Ground state of a quantum graph with one independent loop and six Dirichlet ends

The wires are AB, AC, CD, CF, DE, EH, FG, FI, GI, HJ, IK, AO, DO, EO, GO, HO, IO of length 1. On each, the Hamiltonian is −d²/dx². At an end marked O, ψ = 0. At the vertices A to K, ψ is continuous and its outgoing slopes add up to zero. Bound the lowest level λ₁.

Bounds are rounded outwards (lower ones down, upper ones up), and the tabulated energies are rounded up. Gaps come from the printed bounds.

The total length is 17, and cutting AB, HJ or IK would isolate a part from O, so rearrangement onto an interval with one free end gives λ₁ ≥ π²/1156 ≥ 0.00853.

The torsion function w solves −w″ = 1. Its vertex values, named after the vertices, obey Σ(own − neighbour's)/ℓ = Σℓ/2, summed over a vertex's wires, of lengths ℓ:

6A − 2B − 2C = 3
−2A + 2B = 1
−2A + 6C − 2D − 2F = 3
−2C + 6D − 2E = 3
−2D + 6E − 2H = 3
−2C + 6F − 2G − 2I = 3
−2F + 6G − 2I = 3
−2E + 6H − 2J = 3
−F − G + 4I − K = 2
−2H + 2J = 1
−2I + 2K = 1

So (A, B, C, D, E, F, G, H, I, J, K) = (878, 1046, 1084, 740, 632, 1130, 859, 652, 943, 820, 1111)/336.

wire | ℓ | w, with x from the first end | maximum | ∫w | ∫w²
AB | 1 | 439/168 + x − x²/2 | 3.113 at B | 2.9464 | 8.70
AC | 1 | 439/168 + 187x/168 − x²/2 | 3.226 at C | 3.0030 | 9.05
CD | 1 | 271/84 − 11x/21 − x²/2 | 3.226 at C | 2.7976 | 7.92
CF | 1 | 271/84 + 107x/168 − x²/2 | 3.429 at x = 107/168 | 3.3780 | 11.41
DE | 1 | 185/84 + 5x/28 − x²/2 | 2.218 at x = 5/28 | 17/8 | 4.53
EH | 1 | 79/42 + 47x/84 − x²/2 | 2.037 at x = 47/84 | 1.9940 | 3.98
FG | 1 | 565/168 − 103x/336 − x²/2 | 3.363 at F | 3.0432 | 9.32
FI | 1 | 565/168 − 19x/336 − x²/2 | 3.363 at F | 3.1682 | 10.06
GI | 1 | 859/336 + 3x/4 − x²/2 | 2.838 at x = 3/4 | 2.7649 | 7.65
HJ | 1 | 163/84 + x − x²/2 | 2.440 at J | 2.2738 | 5.19
IK | 1 | 943/336 + x − x²/2 | 3.307 at K | 3.1399 | 9.88
AO | 1 | 439/168 − 355x/168 − x²/2 | 2.613 at A | 1.3899 | 2.50
DO | 1 | 185/84 − 143x/84 − x²/2 | 2.202 at D | 1.1845 | 1.81
EO | 1 | 79/42 − 29x/21 − x²/2 | 79/42 at E | 43/42 | 1.34
GO | 1 | 859/336 − 691x/336 − x²/2 | 2.557 at G | 1.3616 | 2.40
HO | 1 | 163/84 − 121x/84 − x²/2 | 1.940 at H | 1.0536 | 1.43
IO | 1 | 943/336 − 775x/336 − x²/2 | 2.807 at I | 1.4866 | 2.87

For a positive function, the least value of −w″/w is a lower bound (Barta), so λ₁ ≥ 1/max w ≥ 0.2916. As a trial state, w gives λ₁ ≤ ∫w/∫w² ≈ 38.134/100.04, at most 0.3812.

Grounding one more vertex (ψ = 0 there) gives a lowest level of at most λ₂. The new torsion function peaks at 2.998 for A, 3.161 for B, 5/2 for C, 97/32 for D, 3.213 for E, 51/22 for F, 2.746 for G, 3.330 for H, 2.710 for I, 3.381 for J and 2.947 for K. With F grounded it has A = 20/11, B = 51/22, C = 18/11, D = 35/22, E = 18/11, G = 7/8, H = 20/11, I = 9/8, J = 51/22, K = 13/8 and peaks at B and at J, so Barta gives λ₂ ≥ 0.431.

With more digits, the energy of w is 38.1339/100.041 ≈ 0.38118, and its variance is 17/100.041 − 0.38118² ≈ 0.02463. Temple's bound is 0.38118 − 0.02463/(0.431 − 0.38118), which leaves nothing. Each further step solves −v″ = w and replaces w by v. The table gives its energy and variance, and Temple's bound both with λ₂ ≥ 0.431 and with λ₂ ≥ 0.629, which an exact count of levels proves.

step | upper | variance | lower, with 0.431 | with 0.629 | smaller gap/upper | time so far
1 | 0.38119 | 0.02463 | no bound | 0.2817 | 26% | <1 ms
2 | 0.3699 | 0.00126 | 0.3492 | 0.3650 | 1.3% | 2 ms
3 | 0.36696 | 0.00039 | 0.3608 | 0.3654 | 0.43% | 4 ms
4 | 0.365997 | 0.0001282 | 0.36402 | 0.36550 | 0.14% | 6 ms

With the bound on λ₂ at 1.72 times the last energy, this converges slowly. On a wire of length ℓ, a solution of energy k² is fixed by its end values, which allows an exact count. The number of levels below k² is Σ⌊kℓ/π⌋ plus the number of negative Gaussian pivots of the vertex matrix with diagonal Σ cot kℓ and off-diagonals −1/sin kℓ.

Here every kℓ is below π, so only the pivots count.

k | pivots, A to K | count
0.6045 | 4.34, 0.735, 2.94, 3.29, 3.40, 2.86, 3.26, 3.39, 2.20, 0.522, 0.0011 | 0
0.6046 | 4.34, 0.735, 2.94, 3.29, 3.40, 2.86, 3.26, 3.39, 2.19, 0.521, −0.00023 | 1

The count alone gives 0.36542 ≤ λ₁ ≤ 0.36555. The iteration's best lower bound is sharper, so in all 0.36550 ≤ λ₁ ≤ 0.36555.